Order of two Bloch levels at k = (0, 0, 1) in a body-centred tetragonal lattice with space group I4̄2m

A particle in the infinite continuum has H = −∇² + V, with

V = 0.2 C₁ − 0.2 C₂ + 0.2 C₃
C₁ = cos x cos z + cos y cos z
C₂ = cos 2z
C₃ = sin x sin y sin 2z

The coordinates are the phases bᵢ·r of the conventional cell's reciprocal basis, so ∇² = ∂x² + ∂y² + 0.75∂z², with energies in units of ħ²b₁²/2m. Reciprocal vectors G = (h, j, l) have integer entries with h + j + l even, and |G|² = h² + j² + 0.75l².

At Bloch vector k = (0, 0, 1), sector A is even under (x, y, z) → (−y, −x, z), and odd under (−x, y, −z). Sector B is even under (−y, −x, z) and (−x, y, −z). Bound their lowest levels, E_A and E_B, and Δ = E_B − E_A.

Bounds and percentage ranges are rounded outwards (lower limits down, upper ones up). Percentages and bounds on Δ come from the printed numbers.

Term by term V ≥ −(0.2×2 + 0.2×1 + 0.2×1) = −0.8, and subdividing the cell proves V ≥ v = −0.601.

Sector A has symmetrized waves of kinetic energy 0.75, 2.75, 2.75, …, of which twelve are needed.

function | kinetic energy t | mean square
f₁ = sin z | 0.75 | 1/2
f₂ = sin x sin y cos z | 2.75 | 1/8
f₃ = cos x cos y sin z | 2.75 | 1/8
f₄ = cos x sin 2z + cos y sin 2z | 4 | 1/2
f₅ = cos 2x sin z + cos 2y sin z | 4.75 | 1/2
f₆ = sin 2x sin y + sin x sin 2y | 5 | 1/2
f₇ = sin 3z | 6.75 | 1/2
f₈ = sin x sin y cos 3z | 8.75 | 1/8
f₉ = cos x cos y sin 3z | 8.75 | 1/8
f₁₀ = cos 2x sin 3z + cos 2y sin 3z | 10.75 | 1/2
f₁₁ = cos x sin 4z + cos y sin 4z | 13 | 1/2
f₁₂ = sin 2x sin y cos 4z + sin x sin 2y cos 4z | 17 | 1/4

C₁f₁ = (1/2) f₄
C₂f₁ = −(1/2) f₁ + (1/2) f₇
C₃f₁ = (1/2) f₂ − (1/2) f₈
Vf₁ = 0.1 f₁ + 0.1 f₂ + 0.1 f₄ − 0.1 f₇ − 0.1 f₈
C₁f₄ = (1/2) f₁ + f₃ + (1/4) f₅ + (1/2) f₇ + f₉ + (1/4) f₁₀
C₂f₄ = (1/2) f₁₁
C₃f₄ = (1/4) f₆ − (1/4) f₁₂
Vf₄ = 0.1 f₁ + 0.2 f₃ + 0.05 f₅ + 0.05 f₆ + 0.1 f₇ + 0.2 f₉ + 0.05 f₁₀ − 0.1 f₁₁ − 0.05 f₁₂

So f₁ has energy θ = 0.75 + 0.1 = 0.85, and squared couplings (after normalization) w₂ = 0.1²/4 = 0.0025, w₄ = 0.1² = 0.01, w₇ = 0.1² = 0.01 and w₈ = 0.1²/4 = 0.0025. Orthogonal to f₁ and f₄, H ≥ t + v ≥ 2.75 − 0.601 = 2.149. So E = 0.8425 is a lower bound if the Schur complement of H − E on f₁ and f₄ is nonnegative. Each other function lowers that by at most the product of its couplings over t + v − E, which leaves 1/2 × [[a, b], [b, c]], with
a = 0.0075 − 0.0025/1.3065 − 0.01/5.3065 − 0.0025/7.3065 ≥ 0.00335
c = 3.1575 − 0.01/1.3065 − 0.0025/3.3065 − 0.0025/3.5565 − 0.01/5.3065 − 0.01/7.3065 − 0.0025/9.3065 − 0.01/11.5565 − 0.00125/15.5565 ≥ 3.14391
|b| = |0.1 + 0.01/5.3065| ≤ 0.10189
As a > 0 and ac ≥ b², E_A ≥ 0.8425. From above, f₁ + u f₄ has energy (0.85 + 0.2 u + 4 u²)/(1 + u²), and u = −0.032 gives E_A ≤ 0.8469.

Sector B starts at t = 0.75, 1, 2.75, …, of which nine are needed.

function | t | mean square
g₁ = cos z | 0.75 | 1/2
g₂ = cos x + cos y | 1 | 1
g₃ = cos x cos y cos z | 2.75 | 1/8
g₄ = sin x sin y sin z | 2.75 | 1/8
g₅ = cos x cos 2z + cos y cos 2z | 4 | 1/2
g₆ = cos 2x cos z + cos 2y cos z | 4.75 | 1/2
g₇ = cos 3z | 6.75 | 1/2
g₈ = sin 2x sin y sin 2z + sin x sin 2y sin 2z | 8 | 1/4
g₉ = sin x sin y sin 3z | 8.75 | 1/8

C₁g₁ = (1/2) g₂ + (1/2) g₅
C₂g₁ = (1/2) g₁ + (1/2) g₇
C₃g₁ = (1/2) g₄ + (1/2) g₉
Vg₁ = −0.1 g₁ + 0.1 g₂ + 0.1 g₄ + 0.1 g₅ − 0.1 g₇ + 0.1 g₉
C₁g₂ = g₁ + 2 g₃ + (1/2) g₆
C₂g₂ = g₅
C₃g₂ = (1/2) g₈
Vg₂ = 0.2 g₁ + 0.4 g₃ − 0.2 g₅ + 0.1 g₆ + 0.1 g₈

Here θ = 0.75 − 0.1 = 0.65, and w₂ = 0.1²×2 = 0.02, w₄ = 0.1²/4 = 0.0025, w₅ = 0.1² = 0.01, w₇ = 0.1² = 0.01 and w₉ = 0.1²/4 = 0.0025. Keeping g₁ and g₂, with E = 0.587 below 2.75 − 0.601:
a = 0.063 − 0.0025/1.562 − 0.01/2.812 − 0.01/5.562 − 0.0025/7.562 ≥ 0.0557
c = 0.826 − 0.04/1.562 − 0.04/2.812 − 0.01/3.562 − 0.005/6.812 ≥ 0.7826
|b| = |0.2 + 0.02/2.812| ≤ 0.2072
As a > 0 and ac ≥ b², E_B ≥ 0.587. From above, g₁ + u g₂ has energy (0.65 + 0.4 u + 2 u²)/(1 + 2 u²), and u = −0.25 gives E_B ≤ 0.600.

So far −0.2599 ≤ Δ ≤ −0.2425, which already puts B lower. Now let P project on a sector's n functions of least kinetic energy, listed above or not. Ritz's upper bound ignores the rest. Schur's lower bound keeps the couplings to them, but lowers V to −0.601 among them. Aronszajn's lowers W = V + 0.601 ≥ 0 to WP(PWP)⁻¹PW, and also bounds the second level, which Temple's inequality needs.

sector | n | Ritz (upper) | Schur | Aronszajn | Temple | (upper − best lower)/splitting | time
A | 1 | 0.8500 | 0.8419 | 0.8420 | 0.8307 | 3.2% | 5 ms
A | 3 | 0.8487 | 0.8424 | 0.8425 | 0.8360 | 2.4% | 5 ms
A | 7 | 0.84359 | 0.84327 | 0.84327 | 0.84232 | 0.13% | 5 ms
A | 16 | 0.8433028 | 0.8433001 | 0.8433001 | 0.8432845 | 0.0011% | 6 ms
B | 1 | 0.65 | 0.33 | 0.36 | −0.07 | 114% | 5 ms
B | 4 | 0.5980 | 0.5883 | 0.5887 | 0.5224 | 3.7% | 5 ms
B | 10 | 0.59002 | 0.58968 | 0.58969 | 0.58443 | 0.13% | 6 ms
B | 23 | 0.58971358 | 0.58971305 | 0.58971305 | 0.58969368 | 0.00021% | 6 ms

Hence −0.25358975 ≤ Δ ≤ −0.25358652, and B is lower. Among all the levels at this k (uncertified), E_A is band 2 and E_B is band 1.

First-order perturbation theory gives Δ = −0.2. Second order gives 0.85 − 0.0025/2 − 0.01/3.25 − 0.01/6 − 0.0025/8 ≈ 0.843694 for A, which is provably too high, by 0.15% to 0.16% of |Δ|. For B it gives 0.65 − 0.02/0.25 − 0.0025/2 − 0.01/3.25 − 0.01/6 − 0.0025/8 ≈ 0.563694, which is provably too low, by about 10% of |Δ|.

Against E_A ≈ 0.8433002 (from a more precise calculation), at n = 7 the Ritz value, 0.8435859, is 0.0002857 too high and the Schur bound, 0.8432767, is 0.0000235 too low. The omitted part of the state has mean kinetic energy 8.8 and mean potential −0.0004 (uncertified), where the bound assumes −0.601. Giving every omitted function the least of their kinetic energies, 8, makes the Schur bound 0.8432395, which multiplies its error by 2.6. Using the floor −0.8 instead makes the Schur bound 0.8432681, which multiplies its error by 1.4.